Density-matrix bounds for HNCl⁺ as the N–Cl bond stretches, (6e, 6o)

The model geometry is Cs, with these bond lengths in Å: N–Cl 1.55; N–H 1.05. Angle: H–N–Cl 109°. From there N–Cl is set to r = 1.3, 1.55, 1.9, 2.2 and 2.6 Å, the pieces moving rigidly. At each point H is the Coulomb Hamiltonian of 6 electrons in the 6 natural orbitals of a ¹A′ CASSCF/cc-pVDZ solution, with 9 inner orbitals (7 a′, 2 a″) kept full. This finite model is defined by its integrals in double precision, and its lower bounds say nothing about the continuum.

Orbitals at 1.55 Å (Cs labels; main atomic weights):
1 (a′): σ(N–Cl, N–H); N 2s 51%, Cl 3p 23%
2 (a′): σ(N–Cl, N–H); N 2p 58%, Cl 3p 21%
3 (a′): on N; N 2p 66%, N 2s 27%
4 (a″): π*(N–Cl); N 2p 71%, Cl 3p 21%
5 (a′): σ*(N–Cl); Cl 3p 44%, N 2p 32%
6 (a′): σ*(N–H); H 1s 59%, N 2p 22%, non-valence 10%

E(r) is H's lowest singlet eigenvalue, in millihartree (mEh) from −514.063 hartree. The correlation energy will mean its depth below the restricted Hartree–Fock solution of H that is reached from Φ, the closed-shell determinant of these orbitals with most weight in that state. How do the lower bounds hold up along this path, and do MP2 or coupled cluster fall below them?

Energy bounds are rounded outwards (lower ones down, upper ones up), and MP2, CCSD and CCSD(T) energies towards E. The bounds' gaps, and the percentages that follow, come from the printed numbers.

⟨H⟩ is linear in the one- and two-electron density matrices (the moments), so its minimum under conditions that every state obeys is a lower bound, here certified in interval arithmetic. The minimizing moments are called the optimum. With annihilators a, occupations n = a†a and their total N, ⟨B†B⟩ ≥ 0 for any linear combination B of monomials aa (D), a†a† (Q) or a†a (G). For aaa (T1) or a†aa (T2), the three-electron terms cancel in ⟨B†B + BB†⟩ ≥ 0. The moments are spin-invariant, and obey the sum rules ⟨X(N − 6)⟩ = ⟨XS_z⟩ = 0 for X = 1 or a†a.

Full CI gives the trial state Ψ (¹A′), which is numerically exact, so the gaps below are the lower bounds' own slack.
r | natural occupations | weight of Φ | correlation energy | E ≤
1.3 Å | 1.99 1.98 1.98 0.02 0.02 0.01 | 0.97 | 49.1 | 35.834
1.55 Å | 1.98 1.98 1.96 0.04 0.02 0.02 | 0.96 | 63.1 | −63.456
1.9 Å | 1.98 1.95 1.91 0.08 0.06 0.02 | 0.92 | 88.8 | −30.367
2.2 Å | 1.98 1.94 1.82 0.17 0.06 0.02 | 0.88 | 111 | 6.815
2.6 Å | 1.98 1.94 1.61 0.38 0.06 0.02 | 0.77 | 145 | 38.465

Lower bounds, with each gap as a share of the correlation energy:
r | DQ | DQG | DQG+T1 | DQG+T1+T2
1.3 Å | −65.4 (206%) | 33.16 (5.4%) | 35.207 (1.3%) | 35.798 (0.073%)
1.55 Å | −195.0 (208%) | −68.02 (7.2%) | −64.640 (1.9%) | −63.538 (0.13%)
1.9 Å | −189.3 (179%) | −37.84 (8.4%) | −32.67 (2.6%) | −30.506 (0.16%)
2.2 Å | −153.7 (145%) | −2.44 (8.3%) | 3.79 (2.7%) | 6.646 (0.15%)
2.6 Å | −125.1 (113%) | 27.84 (7.3%) | 34.92 (2.4%) | 38.281 (0.13%)
mean seconds | 0.04 | 0.08 | 0.1 | 0.6

Next is the DQG optimum, uncertified. An eigenvalue is the least value of a condition's mean square over B with coefficients of norm 1 (– if above −10⁻⁵).
r | DQG gap | largest difference from Ψ's occupations | T1 eigenvalue | T2 eigenvalue | gap closed by T1
1.3 Å | 2.674 | 0.0027 | −0.0027 | −0.0050 | 77%
1.55 Å | 4.564 | 0.0075 | −0.0044 | −0.0060 | 74%
1.9 Å | 7.473 | 0.014 | −0.0070 | −0.0096 | 69%
2.2 Å | 9.255 | 0.016 | −0.0093 | −0.014 | 67%
2.6 Å | 10.625 | 0.017 | −0.012 | −0.018 | 67%

At 1.55 Å, Ψ has the leading weights |222000⟩ 0.960, |220200⟩ 0.015, |202002⟩ 0.0036 (digits are occupations of that point's natural orbitals, in order). The DQG optimum violates T2, for example on orbitals 1 [σ(N–Cl, N–H)], 3 [on N] and 4 [π*(N–Cl)]. Take B₁ = a†₁↓a₄↓a₃↑ and B₂ = a†₁↓a₄↓a₁↑ (braces are anticommutators).
rounded mean of | Ψ | DQG
{B₁†, B₁} = (1−n₁↓)n₃↑n₄↓ + n₁↓(1−n₃↑)(1−n₄↓) = n₁↓ − n₁↓n₃↑ − n₁↓n₄↓ + n₃↑n₄↓ | 0.0039 | 0.0044
{B₂†, B₂} = n₁↑(1−n₁↓)n₄↓ + (1−n₁↑)n₁↓(1−n₄↓) | 0.0052 | 0.0018
{B₁†, B₂} = [(1−n₁↓)n₄↓ − n₁↓(1−n₄↓)]a†₃↑a₁↑ = −(n₁↓ − n₄↓)a†₃↑a₁↑ | 0.0039 | 0.0046
In the last column the cross term's size exceeds the Cauchy–Schwarz limit √(0.0044×0.0018) = 0.0028. For B = B₁ − B₂, ⟨B†B + BB†⟩ = 0.0044 + 0.0018 − 2×0.0046 = −0.0030, against 0.0013 in Ψ. Alone, this 2×2 block gives E ≥ −67.86, closing 3.5% of the gap.

That optimum also violates T1, for example on orbitals 1 [σ(N–Cl, N–H)], 3 [on N] and 4 [π*(N–Cl)]. Take B₁ = a₄↑a₁↓a₁↑ and B₂ = a₄↑a₃↓a₃↑.
rounded mean of | Ψ | DQG
{B₁†, B₁} = n₁↑n₁↓n₄↑ + (1−n₁↑)(1−n₁↓)(1−n₄↑) = 1 − n₁↑ − n₁↓ − n₄↑ + n₁↑n₁↓ + n₁↑n₄↑ + n₁↓n₄↑ | 0.0181 | 0.0216
{B₂†, B₂} = n₃↑n₃↓n₄↑ + (1−n₃↑)(1−n₃↓)(1−n₄↑) | 0.0023 | 0.0009
{B₁†, B₂} = [n₄↑ + (1−n₄↑)]a†₁↑a†₁↓a₃↓a₃↑ = a†₁↑a†₁↓a₃↓a₃↑ | 0.0048 | 0.0072
In the last column the cross term's size exceeds the Cauchy–Schwarz limit √(0.0216×0.0009) = 0.0044. For B = B₁ − 3B₂, ⟨B†B + BB†⟩ = 0.0216 + 9×0.0009 − 6×0.0072 = −0.0135, against 0.0100 in Ψ. Alone, this 2×2 block gives E ≥ −67.94, closing 1.8% of the gap.

At 2.6 Å, where the DQG gap is largest in mEh, Ψ has the leading weights |222000⟩ 0.774, |220200⟩ 0.183, |202020⟩ 0.021. The DQG optimum violates T2, for example on orbitals 1 [σ(N–H)], 2 [on N] and 6 [σ*(N–H)]. Take B₁ = a†₁↓a₆↑a₂↑ and B₂ = a†₂↓a₆↑a₁↑.
rounded mean of | Ψ | DQG
{B₁†, B₁} = (1−n₁↓)n₂↑n₆↑ + n₁↓(1−n₂↑)(1−n₆↑) = n₁↓ − n₁↓n₂↑ − n₁↓n₆↑ + n₂↑n₆↑ | 0.0337 | 0.0339
{B₂†, B₂} = n₁↑(1−n₂↓)n₆↑ + (1−n₁↑)n₂↓(1−n₆↑) | 0.0024 | 0.0004
{B₁†, B₂} = −[n₆↑ + (1−n₆↑)]a†₂↑a†₂↓a₁↓a₁↑ = −a†₂↑a†₂↓a₁↓a₁↑ | −0.0065 | −0.0108
In the last column the cross term's size exceeds the Cauchy–Schwarz limit √(0.0339×0.0004) = 0.0037. For B = B₁ + 3B₂, ⟨B†B + BB†⟩ = 0.0339 + 9×0.0004 − 6×0.0108 = −0.0273, against 0.0163 in Ψ. Alone, this 2×2 block gives E ≥ 28.14, closing 2.8% of the gap.

That optimum also violates T1, for example on orbitals 2 [on N], 3 [σ(N–Cl)], 4 [σ*(N–Cl)] and 5 [N 2pπ]. Take B₁ = a₅↑a₃↓a₂↑ and B₂ = a₅↑a₄↑a₂↓.
rounded mean of | Ψ | DQG
{B₁†, B₁} = n₂↑n₃↓n₅↑ + (1−n₂↑)(1−n₃↓)(1−n₅↑) = 1 − n₂↑ − n₃↓ − n₅↑ + n₂↑n₃↓ + n₂↑n₅↑ + n₃↓n₅↑ | 0.0024 | 0.0020
{B₂†, B₂} = n₂↓n₄↑n₅↑ + (1−n₂↓)(1−n₄↑)(1−n₅↑) | 0.0022 | 0.0016
{B₁†, B₂} = [n₅↑ + (1−n₅↑)]a†₂↑a†₃↓a₄↑a₂↓ = a†₂↑a†₃↓a₄↑a₂↓ | 0.0002 | −0.0041
In the last column the cross term's size exceeds the Cauchy–Schwarz limit √(0.0020×0.0016) = 0.0018. For B = B₁ + B₂, ⟨B†B + BB†⟩ = 0.0020 + 0.0016 − 2×0.0041 = −0.0046, against 0.0050 in Ψ. Alone, this 2×2 block gives E ≥ 27.94, closing 0.9% of the gap.

MP2, CCSD (iterated from the CISD amplitudes) and CCSD(T) are floating-point values for the same H, on the restricted Hartree–Fock solution that Φ relaxes to.
r | HOMO–LUMO gap (hartree) | MP2 | CCSD | CCSD(T)
1.3 Å | 0.93 | 49.5 | 35.904 | 35.873
1.55 Å | 0.79 | −43.9 | −63.286 | −63.360
1.9 Å | 0.68 | 0.4 | −30.02 | −30.14
2.2 Å | 0.53 | 47.8 | 7.36 | 7.15
2.6 Å | 0.37 | 96.5 | 39.32 | 38.471
All the values shown lie above the upper bounds, and so above E.

One point's lower bound and another's upper bound enclose E(2.6 Å) − E(1.55 Å), which the trial energies put at 101.921.
conditions | at least | at most | width over that
DQG | 27.84 − (−63.456) = 91.296 | 38.465 − (−68.02) = 106.485 | 15%
DQG+T1 | 34.92 − (−63.456) = 98.376 | 38.465 − (−64.640) = 103.105 | 4.6%
DQG+T1+T2 | 38.281 − (−63.456) = 101.737 | 38.465 − (−63.538) = 102.003 | 0.26%
DQG proves that 1.55 Å is the lowest of these points in this orbital space, whereas DQ cannot rule out 1.3 Å, 1.9 Å, 2.2 Å or 2.6 Å.